Testing the correlations of five spins 3/2

Let Cᵢⱼ = 4⟨Sᵢ·Sⱼ⟩, with ħ = 1. Does any state have these values?
  (a) C₁₂ = −9, C₁₃ = −9.5, C₁₄ = 2.9, C₁₅ = −6.4, C₂₃ = 6, C₂₄ = −8.9, C₂₅ = 1.4, C₃₄ = −8.9, C₃₅ = 3.4, C₄₅ = −13.9
  (b) C₁₂ = −6.5, C₁₃ = −8, C₁₄ = −1.5, C₁₅ = −6.5, C₂₃ = −6.5, C₂₄ = −2, C₂₅ = −5.5, C₃₄ = −5.1, C₃₅ = 2.6, C₄₅ = −3.1
  (c) C₁₂ = −9.5, C₁₃ = −1.7, C₁₄ = −3.8, C₁₅ = 0.8, C₂₃ = −3.3, C₂₄ = 0.3, C₂₅ = −4.3, C₃₄ = −10, C₃₅ = 8.5, C₄₅ = −13.5

(a) Each lies in a pair's range, [−15, 9]. The total spin S of a group fixes Σ Sᵢ·Sⱼ over its pairs at [S(S+1) − Σ s(s+1)]/2, and two groups with largest spins a ≥ b have a scalar product of at least −b(a + 1). So sums of C have floors, which the tables test on each group of sites.

For three sites, the sum over all pairs is at least 4·(3/4 − 3·(15/4))/2, at S = 1/2. The sum from each site in turn to the rest, such as C₁₂ + C₁₃, is at least 4·(−3/2)·4.
sites | all pairs ≥ −21 | each site with the rest ≥ −24
1 2 3 | −12.5 | −18.5, −3, −3.5
1 2 4 | −15 | −6.1, −17.9, −6
1 2 5 | −14 | −15.4, −7.6, −5
1 3 4 | −15.5 | −6.6, −18.4, −6
1 3 5 | −12.5 | −15.9, −6.1, −3
1 4 5 | −17.4 | −3.5, −11, −20.3
2 3 4 | −11.8 | −2.9, −2.9, −17.8
2 3 5 | 10.8 | 7.4, 9.4, 4.8
2 4 5 | −21.4 | −7.5, −22.8, −12.5
3 4 5 | −19.4 | −5.5, −22.8, −10.5

So no state has them: C₂₄ + C₂₅ + C₄₅ = −8.9 + 1.4 − 13.9 = −21.4 is 1.9% beyond its floor.

(b) Each lies in a pair's range, [−15, 9].

sites | all pairs ≥ −21 | each site with the rest ≥ −24
1 2 3 | −21 | −14.5, −13, −14.5
1 2 4 | −10 | −8, −8.5, −3.5
1 2 5 | −18.5 | −13, −12, −12
1 3 4 | −14.6 | −9.5, −13.1, −6.6
1 3 5 | −11.9 | −14.5, −5.4, −3.9
1 4 5 | −11.1 | −8, −4.6, −9.6
2 3 4 | −13.6 | −8.5, −11.6, −7.1
2 3 5 | −9.4 | −12, −3.9, −2.9
2 4 5 | −10.6 | −7.5, −5.1, −8.6
3 4 5 | −5.6 | −2.5, −8.2, −0.5

For four sites, the sum over all pairs is at least 4·(0 − 4·(15/4))/2, at S = 0. The sum from each site in turn to the rest, such as C₁₂ + C₁₃ + C₁₄, is at least 4·(−3/2)·(11/2). The three ways of splitting them into two pairs give sums such as C₁₃ + C₁₄ + C₂₃ + C₂₄, of at least 4·(−3)·4.
sites | all pairs ≥ −30 | each site with the rest ≥ −33 | two against two ≥ −48
1 2 3 4 | −29.6 | −16, −15, −19.6, −8.6 | −18, −19.6, −21.6
1 2 3 5 | −30.4 | −21, −18.5, −11.9, −9.4 | −26.5, −16.9, −17.4
1 2 4 5 | −25.1 | −14.5, −14, −6.6, −15.1 | −15.5, −18.1, −16.6
1 3 4 5 | −21.6 | −16, −10.5, −9.7, −7 | −10.5, −22.7, −10
2 3 4 5 | −19.6 | −14, −9, −10.2, −6 | −10, −20.2, −9

So no state has them: C₁₂ + C₁₃ + C₁₅ + C₂₃ + C₂₅ + C₃₅ = −6.5 − 8 − 6.5 − 6.5 − 5.5 + 2.6 = −30.4 is 1.3% beyond its floor.

(c) Each lies in a pair's range, [−15, 9].

sites | all pairs ≥ −21 | each site with the rest ≥ −24
1 2 3 | −14.5 | −11.2, −12.8, −5
1 2 4 | −13 | −13.3, −9.2, −3.5
1 2 5 | −13 | −8.7, −13.8, −3.5
1 3 4 | −15.5 | −5.5, −11.7, −13.8
1 3 5 | 7.6 | −0.9, 6.8, 9.3
1 4 5 | −16.5 | −3, −17.3, −12.7
2 3 4 | −13 | −3, −13.3, −9.7
2 3 5 | 0.9 | −7.6, 5.2, 4.2
2 4 5 | −17.5 | −4, −13.2, −17.8
3 4 5 | −15 | −1.5, −23.5, −5

sites | all pairs ≥ −30 | each site with the rest ≥ −33 | two against two ≥ −48
1 2 3 4 | −28 | −15, −12.5, −15, −13.5 | −8.5, −26.6, −20.9
1 2 3 5 | −9.5 | −10.4, −17.1, 3.5, 5 | −8.5, −3.5, −7
1 2 4 5 | −30 | −12.5, −13.5, −17, −17 | −7, −21.9, −31.1
1 3 4 5 | −19.7 | −4.7, −3.2, −27.3, −4.2 | −4.5, −24.4, −10.5
2 3 4 5 | −22.3 | −7.3, −4.8, −23.2, −9.3 | −5.5, −31.1, −8

For five sites, the sum over all pairs is at least 4·(3/4 − 5·(15/4))/2, at S = 1/2. The sum from each site in turn to the rest, such as C₁₂ + C₁₃ + C₁₄ + C₁₅, is at least 4·(−3/2)·7.
sites | all pairs ≥ −36 | each site with the rest ≥ −42
1 2 3 4 5 | −36.5 | −14.2, −16.8, −6.5, −27, −8.5

So no state has them: C₁₂ + C₁₃ + C₁₄ + C₁₅ + C₂₃ + C₂₄ + C₂₅ + C₃₄ + C₃₅ + C₄₅ = −9.5 − 1.7 − 3.8 + 0.8 − 3.3 + 0.3 − 4.3 − 10 + 8.5 − 13.5 = −36.5 is 1.4% beyond its floor.